Onsager's bound for 32 line charges in a quartic trap

32 classical line charges (or point vortices) move in a plane, each of charge q = 1. A pair at distance r has the energy −qq′ ln r, and the trap gives each particle ρ⁴/4 + ρ²/2, where ρ is its distance from the centre. Enclose the lowest energy E₀.

Bounds are rounded outwards (lower ones down, upper ones up). Gaps come from the printed bounds.

Onsager's idea is to smear each charge over a disc of radius a. By Newton's theorem that can only lower the repulsions, and it adds the self-energy q²(1/8 − ½ ln a). The result is a charged fluid, whose energy is convex in its density, so it can't lie below the fluid's equilibrium.

Averaging over the disc takes ρ² to ρ² + (1/2)a² and ρ⁴ to ρ⁴ + 2a²ρ² + (1/3)a⁴. With a = 0.36 (the best in a scan by steps of 0.01), a disc in the well W = ρ⁴/4 + 0.8704ρ²/2 thus has the true trap energy plus 0.029601. In equilibrium Gauss's law puts the charge y = ρW′ = ρ⁴ + 0.8704ρ² within ρ, so the fluid runs from ρ = 0 to R = 2.28875, where y = 32. Its energy ∫ (−y ln ρ + W) dy is the rise of 0.1875ρ⁸ + 0.507733ρ⁶ + 0.284099ρ⁴ between them, less 512 ln R, which is −201.975 with the unrounded edges and coefficients. Correcting 32 trap energies, and removing 32 self-energies of 0.63583, gives E₀ ≥ −223.269. These other radii do worse:
a | coefficient of ρ²/2 | outer edge | self-energy | lower bound
0.06 | 0.9964 | 2.276 | 1.5317 | −244.29
0.16 | 0.9744 | 2.278 | 1.0413 | −229.94
0.26 | 0.9324 | 2.283 | 0.7985 | −224.72
0.46 | 0.7884 | 2.297 | 0.5133 | −224.30
0.56 | 0.6864 | 2.307 | 0.4149 | −227.27
0.76 | 0.4224 | 2.334 | 0.2622 | −238.06
In every row, the inner edge is 0.

The best of 300 numerical descents gives −223.269 ≤ E₀ ≤ −222.443. Its particles lie at these ρ:
fluid | crystal | 2a | median distance to the nearest particle
0.00–2.29 | 1 at 0.01, 10 at 1.38, 21 at 2.01–2.05 | 0.72 | 0.60

Overlapping discs account for 5.0% of the gap (uncertified, from unrounded values): 34 pairs within 0.72, the closest at 0.59. The rest is the smeared crystal's energy above the fluid's. Relative to Σq² = 32, the gap is 2.6%.